A strict-correlation bound on the ground state of three electrons hopping on 8 sites in a row

A finite lattice model has three spin-polarized electrons, at most one per site. The sites are at A 0, B 1, C 2, D 3, E 4, F 5, G 6, H 7. The gate-screened pair energy 100(1/r − 1/√(r² + 16)) is rounded to w = 76, 28, 13, 7, 4, 3, 2 at distances r = 1, 2, 3, 4, 5, 6, 7. A trap 15r² around D gives the rounded site energies v = A 135, B 60, C 15, D 0, E 15, F 60, G 135, H 240. With n_i counting the particles on site i, the Hamiltonian is Ĥ = T + Σ v_i n_i + W, where W is the total repulsion and T hops with amplitude −t = −8 along the bonds AB, BC, CD, DE, EF, FG, GH. E₀ is its lowest eigenvalue.

Bounds are rounded outwards (lower ones down, upper ones up). Gaps come from the printed numbers.

The pair energies are
   B  C  D  E  F  G  H
A 76 28 13  7  4  3  2
B    76 28 13  7  4  3
C       76 28 13  7  4
D          76 28 13  7
E             76 28 13
F                76 28
G                   76

Upper bounds. Without hopping, the best configuration (list of occupied sites) is BDF, with repulsion 28 + 7 + 28 = 63 and site energy 120, so E₀ ≤ 183. A trial vector from diagonalizing 56 states gives E₀ ≤ 170.00, with ⟨n⟩ = A 0.01, B 0.78, C 0.23, D 0.94, E 0.23, F 0.78, G 0.01, H 4×10⁻⁵ (rounding makes them total 2.98). Gaps are relative to the 13.00 that hopping gains.

Lower bounds. For any potential u, Ĥ = (T + Σ (v_i + u_i) n_i) + (W − Σ u_i n_i). The first part describes free fermions, and is at least the sum of its lowest filled levels, which are rounded down here. The second is classical, and is at least its minimum over the 56 configurations.
1. Take u = 0. The filled levels sum to −6.30 + 13.60 + 19.83 = 27.13. The classical minimum is 22, at ADH (tied with AEH). So E₀ ≥ 49.13 (gap 930%).
2. Take u = −v, which leaves bare hopping. The filled levels sum to −15.04 − 12.26 − 8.00 = −35.30. The classical minimum is 63 + 120 = 183, at BDF. So E₀ ≥ 147.70 (gap 172%).
3. Take the mean field of the trial occupations, Σ_{j≠i} w_ij ⟨n_j⟩, rounded and shifted: u = (48, 18, 113, 44, 113, 18, 48, 0). The filled levels sum to 42.47 + 76.16 + 76.25 = 194.88. The classical minimum is 63 − 274 = −211, at ACE (tied with CEG). So E₀ ≥ −16.12 (gap 1432%).
4. Maximize over u, which is Kohn–Sham theory with the strictly correlated functional, and round: u = (18, 72, 126, 126, 126, 72, 18, 0). The filled levels sum to 118.48 + 125.51 + 128.39 = 372.38. The classical minimum is 63 − 270 = −207, at ACE (tied with BCE, BDE, BDF, CDF, CEF, CEG and CEH). So E₀ ≥ 165.38 (gap 36%).

Before u is rounded, mixtures of the free ground states and of the classical minima share one density, A 0.07, B 0.78, C 0.24, D 0.83, E 0.24, F 0.78, G 0.07, H 0.0004 (uncertified; rounding makes them total 3.01). The determinant of the filled levels is itself a trial state, with energy at most 175.2. The gap of 4.62 has two sources: the trial vector lies 2.43 above step 4's sum of levels and 2.19 above its classical minimum. Eight of the vector's likeliest configurations are
configuration | repulsion W | Σu | W − Σu above its minimum | probability
BDF | 28 + 7 + 28 = 63 | 270 | 0 | 0.573
CDF | 76 + 13 + 28 = 117 | 324 | 0 | 0.157
BDE | 28 + 13 + 76 = 117 | 324 | 0 | 0.157
CDE | 76 + 28 + 76 = 180 | 378 | 9 | 0.025
CEF | 28 + 13 + 76 = 117 | 324 | 0 | 0.015
BCE | 76 + 13 + 28 = 117 | 324 | 0 | 0.015
BEF | 13 + 7 + 76 = 96 | 270 | 33 | 0.014
BCF | 76 + 7 + 13 = 96 | 270 | 33 | 0.014

Changing the hopping, with u optimized anew and each gap relative to that hopping's gain:
t | E₀ ≥, with u = 0 | E₀ ≥, best u | E₀ ≤ | gap
2 | 51.8 | 181.31 | 181.86 | 48%
5 | 50.8 | 174.49 | 176.97 | 41%
8 | 49.1 | 165.38 | 170.00 | 36%
15 | 41.8 | 140.74 | 149.98 | 28%
50 | −50.5 | 3.43 | 23.26 | 12%
200 | −658.3 | −627.27 | −609.40 | 2.3%